Ising model on the hcp lattice, with J₁, J₁′, J₃, J₄, J₄′ and J₆

The infinite hcp lattice consists of the integer points (x, y, z) with x − y ≡ 0 mod 3 for even z and x − y ≡ 1 mod 3 for odd z, with metric R² = x² + xy + y² + 2z². Each site has a spin σ = ±1, and H = Σ J σᵢσⱼ, counting each pair once, with couplings labelled by symmetry class.

class | R² | example | pairs per site
1 | 3 | (0,0,0) to (1,1,0), Δz = 0 | 3
1′ | 3 | (0,0,0) to (1,0,1), Δz = ±1 | 3
3 | 8 | (0,0,0) to (0,0,2) | 1
4 | 9 | (0,0,0) to (2,1,1), Δz = ±1 | 6
4′ | 9 | (0,0,0) to (3,0,0), Δz = 0 | 3
6 | 12 | (0,0,0) to (2,2,0) | 3

Bound the ground-state energy per site, E₀, for (J₁, J₁′, J₃, J₄, J₄′, J₆) = (−8, 9, −2, −2, 4, 1), (10, 8, 5, −6, 10, 7), (4, 3, 1, −3, 1, 2) and (20, 9, 2, 2, 4, 5).

With spatial averages C = ⟨σᵢσⱼ⟩, the energy per site is E = 3J₁C₁ + 3J₁′C₁′ + J₃C₃ + 6J₄C₄ + 3J₄′C₄′ + 3J₆C₆. An inequality that holds in every state of a small cluster can be averaged over all the cluster's symmetry images. That makes it a linear constraint on these moments in any configuration, periodic or not. Below, a, b, c, … are the values on a cluster's sites, in order, and brackets give the classes of their pairs. Each step adds a constraint that the last optimum violates, and minimizes E again. The steps were picked from a wider search, with the final certificate known.

For (−8, 9, −2, −2, 4, 1), E = −24C₁ + 27C₁′ − 2C₃ − 12C₄ + 12C₄′ + 3C₆. Term by term, E ≥ −80 at the moments (C₁, C₁′, C₃, C₄, C₄′, C₆) = (1, −1, 1, 1, −1, −1).
On the triangle a (0,0,0), b (3,0,0), c (1,1,0) [ac, bc in class 1; ab in 4′], ⟨(a+b−c)²⟩ = 3 − 4C₁ + 2C₄′ ≥ 1, as the sum is odd, so L₁ = 1 − 2C₁ + C₄′ ≥ 0. It was −2 at the last optimum; now linear programming gives E ≥ −56 at (1, −1, 1, 1, 1, −1).
On the triangle a (0,0,0), b (1,1,0), c (0,−1,1) [ab in 1; ac in 1′; bc in 4], (a−b+c)² ≥ 1 gives L₂ = 1 − C₁ + C₁′ − C₄ ≥ 0. It was −2; now E ≥ −44 at (0, −1, 1, 0, −1, −1).
On (0,0,0), (0,3,0), (1,0,1) [ac in 1′; bc in 4; ab in 4′], (a+b+c)² ≥ 1 gives L₃ = 1 + C₁′ + C₄ + C₄′ ≥ 0. It was −1; now E ≥ −73/2 at (0, −1/2, 1, 1/2, −1, −1).
On (0,0,0), (3,0,0), (0,3,0) [all pairs in class 4′], (a+b+c)² ≥ 1 gives L₄ = 1 + 3C₄′ ≥ 0. It was −2; now E ≥ −35 at (1/3, −2/3, 1, 0, −1/3, −1).
On (0,0,0), (2,2,0), (1,0,1) [ac in 1′; bc in 4; ab in 6], (a+b+c)² ≥ 1 gives L₅ = 1 + C₁′ + C₄ + C₆ ≥ 0. It was −2/3; now E ≥ −33 at (1/3, −2/3, 1, 0, −1/3, −1/3).
The certificate is E + 33 = (9/4)L₁ + (39/2)L₂ + (9/2)L₃ + (7/4)L₄ + 3L₅ + 2(1 − C₃), in which no term is negative. From above, a search of periodic cells suggests σ = −1 only where x − y ≡ 0, 3, 7, 10 mod 12 (8-site cell). Per cell 8 of 24, 20 of 24, 0 of 8, 24 of 48, 16 of 24 and 16 of 24 pairs are antiparallel, which matches the optimum, so E₀ = −33.
Relative to the ordering energy (a uniformly random configuration’s energy minus this one’s), 33, the gap went 142%, 70%, 33%, 11%, 6.1%, 0, and dropping one constraint reopens it to 9.1% (L₁), 70% (L₂), 9.1% (L₃), 11% (L₄) or 6.1% (L₅). For general couplings the multipliers are (6J₄ − 6J₁ − 3J₁′)/4 on L₁, (3J₁′ − 6J₄)/2 on L₂, (3J₁′ + 6J₄ − 6J₆)/2 on L₃, (2J₁ − J₁′ − 6J₄ + 4J₄′ + 4J₆)/4 on L₄, 3J₆ on L₅ and −J₃ on (1 − C₃). Varying J₃ alone, the proof holds for J₃ ≤ 0.

For (10, 8, 5, −6, 10, 7), E = 30C₁ + 24C₁′ + 5C₃ − 36C₄ + 30C₄′ + 21C₆. With L₁ to L₅, E ≥ −126 at (−1, −1, −1, 1, −1/3, −1).
On (−2,1,0), (0,3,0), (1,0,1) [ac, bc in 4; ab in 6], (a+b−c)² ≥ 1 gives L₆ = 1 − 2C₄ + C₆ ≥ 0. It was −2; now E ≥ −88 at (−1, −1, −1, 1/3, −1/3, −1/3).
On (0,0,0), (1,1,0), (1,0,1) [ab in 1; ac, bc in 1′], (a+b+c)² ≥ 1 gives L₇ = 1 + C₁ + 2C₁′ ≥ 0. It was −2; now E ≥ −66 at (−1, 0, −1, 0, −1/3, −1).
On (0,0,0), (1,1,0), (−1,2,0) [all pairs in class 1], (a+b+c)² ≥ 1 gives L₈ = 1 + 3C₁ ≥ 0. It was −2; now E ≥ −160/3 at (−1/3, −1/3, −1, 1/9, −1/3, −7/9).
On (4,−2,0), (0,0,0), (2,2,0) [all pairs in class 6], (a+b+c)² ≥ 1 gives L₉ = 1 + 3C₆ ≥ 0. It was −4/3; now E ≥ −52 at (−1/3, −1/3, −1, 1/3, −1/3, −1/3).
On (0,0,0), (2,1,1), (0,0,2) [ac in 3; ab, bc in 4], (a−b+c)² ≥ 1 gives L₁₀ = 1 + C₃ − 2C₄ ≥ 0. It was −2/3; now E ≥ −146/3 at (−1/3, −1/3, −1/3, 1/3, −1/3, −1/3).
On the triangular bipyramid a (1,0,−1), b (2,−1,0), c (0,0,0), d (1,1,0), e (1,0,1) [bc, bd, cd in 1; ab, ac, ad, be, ce, de in 1′; ae in 3], ⟨(a+b+c+d+e)²⟩ = 5 + 6C₁ + 12C₁′ + 2C₃ ≥ 1, so L₁₁ = 2 + 3C₁ + 6C₁′ + C₃ ≥ 0. It was −4/3; now E ≥ −130/3 at (−1/3, −1/9, −1/3, 1/3, −1/3, −1/3).
On the centred hexagon a (2,−1,0), b (0,0,0), c (3,0,0), d (1,1,0), e (−1,2,0), f (2,2,0), g (0,3,0) [ab, ac, ad, bd, be, cd, cf, de, df, dg, eg, fg in 1; ae, af, bc, bg, cg, ef in 4′; ag, bf, ce in 6], ⟨(a+b+c+d+e+f+g)²⟩ = 7 + 24C₁ + 12C₄′ + 6C₆ ≥ 1, so L₁₂ = 1 + 4C₁ + 2C₄′ + C₆ ≥ 0. It was −4/3; now E ≥ −38 at (−1/3, −1/3, 1, 1, −1/3, 1).
On a (1,0,−1), b (1,1,0), c (2,2,0), d (0,3,0), e (1,0,1) [bc, bd, cd in 1; ab, be in 1′; ae in 3; ac, ad, ce, de in 4], ⟨(a+b−c−d+e)²⟩ = 5 − 2C₁ + 4C₁′ + 2C₃ − 8C₄ ≥ 1, so L₁₃ = 2 − C₁ + 2C₁′ + C₃ − 4C₄ ≥ 0. It was −4/3; now E ≥ −37 at (0, −1/3, 0, 1/3, −1/3, −1/3).
The certificate is E + 37 = (13/2)L₄ + 15L₆ + (1/4)L₉ + (7/2)L₁₁ + (21/4)L₁₂ + (3/2)L₁₃. Take σ = −1 only where 5x + y − 3z ≡ 0, 3, 6, 9, 14, 17, 20, 23 mod 24 (16-site cell). Per cell 24 of 48, 32 of 48, 8 of 16, 32 of 96, 32 of 48 and 32 of 48 pairs are antiparallel, which matches the optimum, so E₀ = −37.
Relative to the ordering energy, 37, the gap went 241%, 138%, 78%, 44%, 41%, 32%, 17%, 2.7%, 0, and dropping one constraint reopens it to 18% (L₄), 14% (L₆), 0.54% (L₉), 6.3% (L₁₁), 17% (L₁₂) or 2.7% (L₁₃). The simpler choice of σ = −1 only where 2x − 4y + 7z ≡ 0, 1, 3, 7, 8, 10, 13 mod 14 (14-site cell) has moments (−1/7, −3/7, 1, 3/7, −1/7, −1/7), so the certificate's nonzero terms are L₄ = 4/7, L₉ = 4/7 and L₁₃ = 4/7, and it lies (13/2)·(4/7) + (1/4)·(4/7) + (3/2)·(4/7) = 33/7 above the lower bound.

For (4, 3, 1, −3, 1, 2), E = 12C₁ + 9C₁′ + C₃ − 18C₄ + 3C₄′ + 6C₆. With L₁ to L₁₃, E ≥ −16 at (−1/3, −1/3, 1, 2/3, 0, 1/3).
On (0,0,0), (−1,2,0), (2,1,1) [ab in 1; ac, bc in 4], (a+b−c)² ≥ 1 gives L₁₄ = 1 + C₁ − 2C₄ ≥ 0. It was −2/3; now E ≥ −69/5 at (−1/15, −7/15, 1, 7/15, −1/3, −1/15).
On a (2,−1,0), b (0,0,0), c (3,0,0), d (1,0,1), e (0,2,1) [ab, ac, de in 1; ad, bd in 1′; be, cd in a further class 2, with R² = 6; ae, ce in 4; bc in 4′], ⟨(a+b+c+d−e)²⟩ = 5 + 2C₁ + 4C₁′ − 4C₄ + 2C₄′ ≥ 1, so L₁₅ = 2 + C₁ + 2C₁′ − 2C₄ + C₄′ ≥ 0. It was −4/15; now E ≥ −95/7 at (−1/7, −3/7, 1, 3/7, −1/7, −1/7).
The certificate is E + 95/7 = (69/14)L₆ + (17/14)L₁₁ + (15/14)L₁₂ + (45/14)L₁₄ + (6/7)L₁₅ + (3/14)(1 − C₃). Take σ = −1 only where 2x − 4y + 7z ≡ 0, 1, 3, 7, 8, 10, 13 mod 14 (14-site cell). Per cell 24 of 42, 30 of 42, 0 of 14, 24 of 84, 24 of 42 and 24 of 42 pairs are antiparallel, which matches the optimum, so E₀ = −95/7.
Relative to the ordering energy, 95/7, the gap went 18%, 1.7%, 0, and dropping one constraint reopens it to 9.1% (L₆), 5.6% (L₁₁), 11% (L₁₂), 12% (L₁₄) or 1.7% (L₁₅). For general couplings the multipliers are (3J₁′ + 36J₆ − 6J₁ − 6J₄ − 6J₄′)/14 on L₆, (4J₁ + 5J₁′ + 4J₄ − 10J₄′ + 4J₆)/14 on L₁₁, (6J₁ − 3J₁′ + 6J₄ + 6J₄′ + 6J₆)/14 on L₁₂, (18J₁ − 9J₁′ − 24J₄ − 24J₄′ − 24J₆)/14 on L₁₄, (3J₁′ + 15J₄′ − 6J₁ − 6J₄ − 6J₆)/7 on L₁₅ and (4J₁ + 5J₁′ − 14J₃ + 4J₄ − 10J₄′ + 4J₆)/14 on (1 − C₃). Varying J₆ alone, the proof holds for 5/4 ≤ J₆ ≤ 3. Above 3 the structure is beaten by σ = −1 only where y + 2z ≡ 0, 1 mod 4 (8-site cell), with moments (−1/3, −1/3, 1, 1/3, 1/3, −1/3).

For (20, 9, 2, 2, 4, 5), E = 60C₁ + 27C₁′ + 2C₃ + 12C₄ + 12C₄′ + 15C₆. With L₁ to L₁₅, E ≥ −100/3 at (−1/3, −1/3, 1, −7/9, 1/9, 1/9).
On a (1,0,−1), b (3,−3,0), c (4,−2,0), d (−1,−1,0), e (2,−1,0), f (0,0,0), g (−2,1,0), k (1,1,0), l (2,2,0), m (0,3,0), o (1,0,1), add these lines, whose means follow the arrows:
  10(ef + ek + fk) + 3(be + ce + df + fg + kl + km) + bc + dg + lm → 51C₁
  4(ae + af + ak + eo + fo + ko) → 24C₁′
  2ao → 2C₃
  ab + ac + ad + ag + al + am + bo + co + do + go + lo + mo → 12C₄
  2(bf + ck + de + el + fm + gk) → 12C₄′
  3(bk + cf + dk + eg + em + fl) + bd + cl + gm → 21C₆
Over 2¹¹ states the least sum is −22, so L₁₆ = 22 + 51C₁ + 24C₁′ + 2C₃ + 12C₄ + 12C₄′ + 21C₆ ≥ 0. It was −20/3; now E ≥ −200/7 at (−1/3, −1/3, 1, −1, 1/3, 3/7).
On a (1,0,−1), b (3,−3,0), c (1,−2,0), d (−1,−1,0), e (2,−1,0), f (0,0,0), g (3,0,0), k (1,1,0), l (−1,2,0), m (2,2,0), o (0,3,0), p (1,0,1), add:
  7(ek + fk) + 5(ef + km + ko) + 3mo + 2(be + ce + cf + df + gk + kl) + bc + cd + eg + fl + gm + lo → 50C₁
  3(ak + kp) + 2(ae + af + ep + fp) → 14C₁′
  ap → C₃
  ab + ad + am + ao + bp + dp + mp + op → 8C₄
  2(bf + ck + de + em + fo) + el + fg + go + lm → 14C₄′
  2(bk + dk + eo + fm) + bd + cg + cl + gl → 12C₆
Over 2¹² states the least sum is −17, so L₁₇ = 17 + 50C₁ + 14C₁′ + C₃ + 8C₄ + 14C₄′ + 12C₆ ≥ 0. It was −32/21; now E ≥ −194/7 at (−1/3, −1/3, 1, −1, 11/21, 1/3).
On a (2,−1,0), b (0,0,0), c (−2,1,0), d (1,1,0), e (−1,2,0), f (0,3,0), g (0,−1,1), k (1,0,1), l (−1,1,1), m (2,1,1), o (0,2,1), p (−2,3,1), add:
  4(bd + be + de + kl + ko + lo) + 2(ab + ad + bc + ce + df + ef + gk + gl + km + lp + mo + op) → 48C₁
  4(bk + bl + dk + do + el + eo) + 2(ak + bg + cl + dm + ep + fo) → 36C₁′
  2(al + ao + bm + bp + ck + co + dg + dp + eg + em + fk + fl) → 24C₄
  2(ae + bf + cd + go + kp + lm) → 12C₄′
  3(ac + af + cf + gm + gp + mp) → 18C₆
  4(bo + dl + ek) − 2(ag + am + cg + cp + fm + fp) → 0, in class 2
Over 2¹² states the least sum is −22, so L₁₈ = 11 + 24C₁ + 18C₁′ + 12C₄ + 6C₄′ + 9C₆ ≥ 0. It was −62/7; now E ≥ −24 at (−1/3, −1/3, 1, 1/3, 1/3, −1/3).
The certificate is E + 24 = 4L₈ + (11/10)L₁₁ + (3/5)L₁₂ + (3/10)L₁₆ + (3/10)L₁₇ + (1/2)L₁₈. Take σ = −1 only where y + 2z ≡ 0, 1 mod 4 (8-site cell). Per cell 16 of 24, 16 of 24, 0 of 8, 16 of 48, 8 of 24 and 16 of 24 pairs are antiparallel, which matches the optimum, so E₀ = −24.
Relative to the ordering energy, 24, the gap went 39%, 19%, 15%, 0, and dropping one constraint reopens it to 9.7% (L₈), 7.4% (L₁₁), 0.83% (L₁₆), 1.4% (L₁₇) or 15% (L₁₈). Dropping just L₁₂ costs nothing. As C₄′ = 1/3 − (5/6)L₈ + (1/30)L₁₁ + (1/5)L₁₂ − (1/15)L₁₆ + (1/10)L₁₇, any configuration within ε of E₀ has 1/3 − (2/9)ε ≤ C₄′ ≤ 1/3 + (1/3)ε.

The searches whose results were kept took 0.6 s, with candidate clusters and inequalities already listed.